A parabolic quantum dot with Dresselhaus coupling in a magnetic field

An electron in the continuum plane has H = ½π² + 18r² + 0.75(σ_xπ_x − σ_yπ_y) + ½σ_z, with π = p + 1.75(−y, x) for a field B = 3.5, Pauli matrices σ and ħ = m = e = 1. Enclose E, the lowest level with J = L_z − σ_z/2 = 1/2.

Bounds, including intermediate ones, are rounded outwards (lower ones down, upper ones up). Relative gaps and percentages come from the printed numbers.

The Fock–Darwin frequencies are Ω = √(36 + 3.0625) = 6.25 and Ω ± B/2 = 8 and 4.5. With n₊ and n₋ circular quanta, L_z = n₊ − n₋ and the energy is 6.25 + 8n₊ + 4.5n₋ + ½σ_z. The coupling raises n₊ while turning ↓ to ↑, with the squared element (0.75·8)²(n₊ + 1)/6.25 = 5.76(n₊ + 1), and raises n₋ while turning ↑ to ↓, with 1.8225(n₋ + 1). The sector is a chain with energies aᵢ and bonds bᵢ from i to i + 1:
i | n₊, n₋, spin | aᵢ | bᵢ²
0 | 0, 0, ↓ | 5.75 | 5.76
1 | 1, 0, ↑ | 14.75 | 1.8225
2 | 1, 1, ↓ | 18.25 | 11.52
3 | 2, 1, ↑ | 27.25 | 3.645
4 | 2, 2, ↓ | 30.75 | 17.28
5 | 3, 2, ↑ | 39.75 | 5.4675
6 | 3, 3, ↓ | 43.25 | 23.04

Read as a gauge field, the coupling costs 0.5625, and the diamagnetic inequality gives H ≥ 6 − 0.5625 − 0.5 = 4.9375. Completing a square on each mode instead leaves 6.25 − 0.5 − 0.72 for ↓ and 6.25 + 0.5 − 0.405 for ↑, so H ≥ 5.03.

Cutting the chain gives upper bounds. For lower bounds, Cauchy–Schwarz trades each bond b of the tail for shifts −w and −b²/w of its two sites. If the tail then stays above ε, there are at most as many levels below ε as negative pivots dᵢ = aᵢ − ε − bᵢ²/dᵢ₊₁.

Keep 3 sites, with w alternating between 0.53 and 0.15 from b₂ on. Site 3 becomes 27.25 − 0.15 − 11.52/0.53 ≥ 5.36415, and site 4 becomes 30.75 − 0.53 − 3.645/0.15 ≥ 5.92000. Every two sites these rise by 1.6 and 0.35. At ε = 5.14136:
  d₂ = 13.10864 − 0.53 ≈ 12.57864
  d₁ = 9.60864 − 1.8225/12.57864 ≈ 9.463752
  d₀ = 0.60864 − 5.76/9.463752 ≈ 0.0000019
With no negative pivots, E ≥ 5.14136. The plain cut at ε = 5.14172 has
  d₂ = 13.10828
  d₁ = 9.60828 − 1.8225/13.1083 ≈ 9.469246
  d₀ = 0.60828 − 5.76/9.469246 ≈ −0.0000050
With one negative pivot, E ≤ 5.14172.

Keep 5 sites, with w alternating between 0.51 and 0.15 from b₄ on. Site 5 becomes 39.75 − 0.15 − 17.28/0.51 ≥ 5.717647058, and site 6 becomes 43.25 − 0.51 − 5.4675/0.15 ≥ 6.290000000. Every two sites these rise by 1.2 and 0.35. At ε = 5.141365576:
  d₄ = 25.608634424 − 0.51 ≈ 25.09863
  d₃ = 22.108634424 − 3.645/25.09863 ≈ 21.9634074
  d₂ = 13.108634424 − 11.52/21.9634074 ≈ 12.584125645
  d₁ = 9.608634424 − 1.8225/12.584125645 ≈ 9.4638091059
  d₀ = 0.608634424 − 5.76/9.4638091059 ≈ 0.00000000042
With no negative pivots, E ≥ 5.141365576. The plain cut at ε = 5.141365625 has
  d₄ = 25.608634375
  d₃ = 22.108634375 − 3.645/25.608634 ≈ 21.96629957
  d₂ = 13.108634375 − 11.52/21.96629957 ≈ 12.584194655
  d₁ = 9.608634375 − 1.8225/12.584194655 ≈ 9.4638098511
  d₀ = 0.608634375 − 5.76/9.4638098511 ≈ −0.00000000065
With one negative pivot, E ≤ 5.141365625.

In exact arithmetic, with gaps relative to the oscillator energy 6.25:
sites | first w | lower | upper | relative gap | seconds
1 | 0.61 | 5.13 | 5.76 | 0.10 | 0.03
2 | 0.15 | 5.1410 | 5.1501 | 0.0015 | 0.03
3 | 0.53 | 5.14136 | 5.14172 | 5.8e-5 | 0.03
4 | 0.15 | 5.1413654 | 5.1413680 | 4.2e-7 | 0.04
5 | 0.51 | 5.141365576 | 5.141365625 | 7.8e-9 | 0.04

The eigenstate's weights on sites 0 to 4 are about 0.93891, 0.06038, 6.9e-4, 1.7e-5 and 9.6e-8 (uncertified). They give ⟨σ_z⟩ ≈ −0.879. Second-order perturbation theory from site 0 gives 5.75 − 5.76/9 ≈ 5.1100, which is below the best lower bound by 0.50% of 6.25.

The lowest level at six values of J:
J | without the coupling | lower | upper
3/2 | 13.75 | 12.59908 | 12.59909
1/2 | 5.75 | 5.14136 | 5.14137
−1/2 | 6.75 | 6.23823 | 6.23824
−3/2 | 11.25 | 10.33335 | 10.33336
−5/2 | 15.75 | 14.48742 | 14.48743
−7/2 | 20.25 | 18.68030 | 18.68031
Of these, J = 1/2 is the lowest. Any other J has n₊ ≥ 2 or n₋ ≥ 4, so its quanta carry at least 16. Completing squares with a share 0.2 of that energy absorbs the coupling, and leaves at least 6.25 + 0.8·16 + min(−0.5 − 0.72/0.2, 0.5 − 0.405/0.2) ≥ 14.950, so J = 1/2 is the ground state.